An entropy bound for a polygonal well

A particle in the plane has H = −∇² + N² (ħ²/2m = 1), where N = max[|−3x − y|, |−2x − 3y|, |3x − y|]. Enclose its lowest energy E₀.

Bounds are rounded outwards (lower ones down, upper ones up). Percentage gaps come from the rounded numbers as printed.

Cut the polygon N ≤ 1 into triangles from the origin, which come in opposite pairs. Half of the polygon's sides are
  −3x − y = 1 from (−1/3, 0) to (−2/7, −1/7): area 1/42, |∇N|² = 10
  −2x − 3y = 1 from (−2/7, −1/7) to (2/11, −5/11): area 6/77, |∇N|² = 13
  3x − y = 1 from (2/11, −5/11) to (1/3, 0): area 5/66, |∇N|² = 10
So its area is A = 2(1/42 + 6/77 + 5/66) = 82/231, and |∇N|² has the mean μ = 2(5/21 + 78/77 + 25/33)/(82/231) = 464/41.

The logarithmic Sobolev inequality and Gibbs's principle give βE₀ ≥ 2 + ln(πβ/Z) for every β > 0, where Z = ∫exp(−βN²) = A/β. The best β makes the right side 2. The logarithmic Sobolev bound is E₀ ≥ 2√(π/A) = 2√(231π/82) = √18942·√π/41 > 5.94.

A maximum exceeds an average, so N² ≥ (1/2)(−2x − 3y)² + (1/2)(3x − y)² = 13x²/2 + 3xy + 5y². With that oscillator's matrix M, E₀ ≥ √(tr M + 2√det M) = √(23/2 + 2√(121/4)) = 3√10/2 > 4.74, which is worse.

The state exp(−aN²/2) has the energy μa + 1/a. The best width of the trial state gives E₀ ≤ 2√μ = 2√(464/41) = 8√1189/41 < 6.73.

So 5.94 ≤ E₀ ≤ 6.73, a gap of 12% of the upper bound. A grid gives about 6.10 (uncertified).